The mixture A₄B₂ in a one-dimensional trap, with contact forces

Four bosons A of mass 2 and two bosons B of mass 3 move in ℝ, each with p²/2m + ½mx² (ħ = ω = 1). A pair at distance r has V = δ(r) for AA, V = 0.5δ(r) for AB and V = δ(r) for BB. E is the ground-state energy.

Bounds, including those on the pairs' levels, are rounded outwards (lower ones down, upper ones up). The gap and its percentage come from the printed numbers.

The total mass is 8 + 6 = 14. Post's identity makes H − 1/2 a sum of pair terms ½wp² + ½kr² + V, with k = mm′/14 and w = (m + m′)²/(14mm′). For gδ(r) the lowest level is η√(wk), where 2Γ(¾ − η/2)/Γ(¼ − η/2) = −γ and γ = g/(w³k)^¼.
pair | number | k | w | √(wk) | γ | η | level ≥
AA | 6 | 2/7 | 2/7 | 0.2857 | 3.500 | 1.2245 | 0.3498
AB | 8 | 3/7 | 25/84 | 0.3571 | 1.5336 | 1.0101 | 0.3607
BB | 1 | 9/14 | 2/7 | 0.4286 | 2.8577 | 1.1770 | 0.5044
So E ≥ 0.5 + 6 × 0.3498 + 8 × 0.3607 + 0.5044 = 5.9888.

The internal kinetic energy of A₄ and B₂ can be reshared, since any normalized mix of pᵢ − P/N, pⱼ − P′/N′ and two species' relative momentum is conjugate to r, with P and P′ their total momenta. A share s from N bosons of total mass M gives like pairs w = 4s/M, and n unlike pairs √w = Σ√(s(N − 1)²/Mn) + √((M + M′)²/14MM′n). A gives 0.7 (was 4/7) to AA and 0.3 (was 3/7) to AB; B gives 0.48 (was 4/7) to AB and 0.52 (was 3/7) to BB (20 ms to optimize).
pair | w, rounded down | √(wk) | γ | η | level ≥
AA | 0.7 × 1/2 ≥ 0.35000 | 0.3162 | 3.006 | 1.1893 | 0.3760
AB | [√(0.3 × 9/64) + √(0.48 × 1/48) + √(7/192)]² ≥ 0.24635 | 0.3249 | 1.767 | 1.0497 | 0.3410
BB | 0.52 × 2/3 ≥ 0.34666 | 0.4721 | 2.472 | 1.1404 | 0.5383
Now E ≥ 0.5 + 6 × 0.3760 + 8 × 0.3410 + 0.5383 = 6.0223.

From above take exp(−½Σar²), with a = 0.065 for AA, 0.28 for AB and 0.15 for BB. A pair has ⟨r²⟩ = (1/2)R and ⟨δ⟩ = 1/√(πR), where R is its resistance in a network of conductances a. Modes within A have stiffness 4 × 0.065 + 2 × 0.28 = 0.82 and within B have stiffness 4 × 0.28 + 2 × 0.15 = 1.42. Energies are rounded up.
pair | R | (1/4)a(1/m + 1/m′) | (1/4)kR | ⟨V⟩ | all such pairs
AA | 2/0.82 ≈ 2.439 | 0.0163 | 0.1743 | 0.3613 | 3.3114
AB | (3/4)/0.82 + (1/2)/1.42 + 1/2.240 ≈ 1.713 | 0.0584 | 0.1836 | 0.2156 | 3.6608
BB | 2/1.42 ≈ 1.4085 | 0.0250 | 0.2264 | 0.4754 | 0.7268
With the centre of mass, E ≤ 8.1990.

So 6.0223 ≤ E ≤ 8.1990. The gap 2.1767 is 50% of the trial state's Σ|⟨V⟩| = 4.37, and resharing gained little. Gaussians of the unrounded widths overshoot the reshared levels by totals of 1.1729 for AA, 0.7532 for AB and 0.2250 for BB, leaving 0.0256 for the trial state's extra kinetic energy and rounding.

Changing only AB gives:
V for AB | A's share to AB | Post | reshared | upper
−0.5δ(r) | 0.7 | −0.003 | 0.434 | 4.262
0.25δ(r) | 0.22 | 5.462 | 5.544 | 7.312
δ(r) | 0.41 | 6.514 | 6.515 | 9.823